Building the Kantorovich potential of three dipoles on 10 sites of a triangular lattice

A finite lattice model has three dipoles, at most one per site. Along two unit vectors at 60°, the sites are A (1,0), B (2,0), C (3,0), D (1,1), E (2,1), F (3,1), G (0,2), H (1,2), J (2,2), K (0,3):

  A B C
   D E F
  G H J
   K

The dipolar pair energy 200/r³ is rounded to w = 200, 38, 25, 11, 7 at squared distances r² = 1, 3, 4, 7, 9. The mean occupations are ρ = A 0.25, B 0.3, C 0.2, D 0.25, E 0.2, F 0.4, G 0.35, H 0.1, J 0.55, K 0.4. A plan is a mixture of configurations (lists of occupied sites) with these means, and V is the least mean repulsion of any plan. No quantum state with these occupations has less.

The pair energies are
    B   C   D   E   F   G   H   J   K
A 200  25 200  38  11  38  25  11  11
B     200 200 200  38  25  38  25  11
C          38 200 200  11  25  38   7
D             200  25 200 200  38  38
E                 200  38 200 200  25
F                      11  38 200  11
G                         200  25 200
H                             200 200
J                                  38

Given any potential u on the sites, call a configuration's repulsion minus its sum of u its net energy. If c is the lowest of the 120 net energies, averaging gives V ≥ c + Σ u_i ρ_i. Start from the Hartree potential Σ_{j≠i} w_ij ρ_j, rounded: u = A 153, B 226, C 226, D 294, E 393, F 222, G 195, H 388, J 191, K 137. The lowest is BFH, with c = 114 − 226 − 222 − 388 = −722, so V ≥ −722 + 659.05 = −62.95.

If every lowest configuration has at most k dipoles in a set S, but ρ(S) > k, raising u on S by δ gains δ(ρ(S) − k), until a fuller configuration ties. Each step scans many sets for an S with a large gain. It lists the configurations that are lowest, then one that ties with them soonest and its present net energy. A site written twice counts double, and is raised by 2δ.
1. S = GJK has ρ = 1.3 but gets none from BFH. CGJ has 2 there, at 74 − 226 − 195 − 191 = −538, so δ = 184/2 = 92. Now u = (153, 226, 226, 294, 393, 222, 287, 388, 283, 229), c = −722, V ≥ 56.65.
2. S = ADFJ has ρ = 1.45 but gets 1 from BFH, CGJ. DJK has 2 there, at 114 − 294 − 283 − 229 = −692, so δ = 30. Now u = (183, 226, 226, 324, 393, 252, 287, 388, 313, 229), c = −752, V ≥ 70.15.
3. S = ABCEFJK has ρ = 2.3 but gets 2 from BFH, CGJ, DJK. AEK has 3 there, at 74 − 183 − 393 − 229 = −731, so δ = 21. Now u = (204, 247, 247, 324, 414, 273, 287, 388, 334, 250), c = −794, V ≥ 76.45.
4. S = ABCFJK has ρ = 2.1 but gets 2 from AEK, BFH, CGJ, DJK. BJK has 3 there, at 74 − 247 − 334 − 250 = −757, so δ = 37. Now u = (241, 284, 284, 324, 414, 310, 287, 388, 371, 287), c = −868, V ≥ 80.15.
5. S = EFJ has ρ = 1.15 but gets 1 from AEK, BFH, BJK, CGJ, DJK. EGJ has 2 there, at 263 − 414 − 287 − 371 = −809, so δ = 59. Now u = (241, 284, 284, 324, 473, 369, 287, 388, 430, 287), c = −927, V ≥ 89.
6. S = FGK has ρ = 1.15 but gets 1 from AEK, BFH, BJK, CGJ, DJK, EGJ, EJK. DFK has 2 there, at 74 − 324 − 369 − 287 = −906, so δ = 21. Now u = (241, 284, 284, 324, 473, 390, 308, 388, 430, 308), c = −948, V ≥ 92.15.
7. S = ABCDEFJ has ρ = 2.15 but gets 2 from AEK, BFH, BJK, CGJ, DFK, DJK, EGJ, EJK. CDJ has 3 there, at 114 − 284 − 324 − 430 = −924, so δ = 24. Now u = (265, 308, 308, 348, 497, 414, 308, 388, 454, 308), c = −996, V ≥ 95.75.
8. S = AFJ has ρ = 1.2 but gets 1 from AEK, BFH, BJK, CDJ, CGJ, DFK, DJK, EGJ, EJK. AFH has 2 there, at 74 − 265 − 414 − 388 = −993, so δ = 3. Now u = (268, 308, 308, 348, 497, 417, 308, 388, 457, 308), c = −999, V ≥ 96.35.
9. S = ABDG has ρ = 1.15 but gets at most 1 from AEK, AFH, BFH, BJK, CDJ, CGJ, DFK, DJK, EGJ, EJK. BGJ has 2 there, at 75 − 308 − 308 − 457 = −998, so δ = 1. Now u = (269, 309, 308, 349, 497, 417, 309, 388, 457, 308), c = −1000, V ≥ 96.5.
10. S = AABCDEFFGJJK has ρ = 4.1 but gets at most 4 from AEK, AFH, BFH, BGJ, BJK, CDJ, CGJ, DFK, DJK, EGJ. AEJ has 5 there, at 249 − 269 − 497 − 457 = −974, so δ = 26. Now u = (321, 335, 334, 375, 523, 469, 335, 388, 509, 334), c = −1104, V ≥ 99.1.
11. S = BCEF has ρ = 1.1 but gets at most 1 from AEJ, AEK, AFH, AJK, BGJ, BJK, CDJ, CGJ, DFK, DJK, EGJ. EFK has 2 there, at 236 − 523 − 469 − 334 = −1090, so δ = 14. Now u = (321, 349, 348, 375, 537, 483, 335, 388, 509, 334), c = −1118, V ≥ 100.5.
12. S = AABBCCDEFFGJK has ρ = 4.05 but gets at most 4 from AEJ, AEK, AFH, BGJ, BJK, CDJ, CGJ, DFK, EFK, EGJ. BFK has 5 there, at 60 − 349 − 483 − 334 = −1106, so δ = 12. Now u = (345, 373, 372, 387, 549, 507, 347, 388, 521, 346), c = −1166, V ≥ 101.1.

The lowest configurations can now be mixed into ρ, and such a plan attains the bound:
probability | configuration | repulsion | sum of u
0.2 | BGJ | 25 + 25 + 25 = 75 | 1241
0.2 | DFK | 25 + 38 + 11 = 74 | 1240
0.15 | CGJ | 11 + 38 + 25 = 74 | 1240
0.1 | AEJ | 38 + 11 + 200 = 249 | 1415
0.1 | AFH | 11 + 25 + 38 = 74 | 1240
0.05 | AEK | 38 + 11 + 25 = 74 | 1240
0.05 | BFK | 38 + 11 + 11 = 60 | 1226
0.05 | BJK | 25 + 11 + 38 = 74 | 1240
0.05 | CDJ | 38 + 38 + 38 = 114 | 1280
0.05 | EFK | 200 + 25 + 11 = 236 | 1402
Hence V = 0.2·75 + 0.2·74 + 0.15·74 + 0.1·249 + 0.1·74 + 0.05·74 + 0.05·60 + 0.05·74 + 0.05·114 + 0.05·236 = 101.1, which is 228.57 below the mean field, Σ_{i<j} w_ij ρ_i ρ_j = 329.67. Relative to that 228.57, the gap was 72% initially, 11% after step 3, 3.9% after step 6, 2.0% after step 9 and 0.26% after step 11.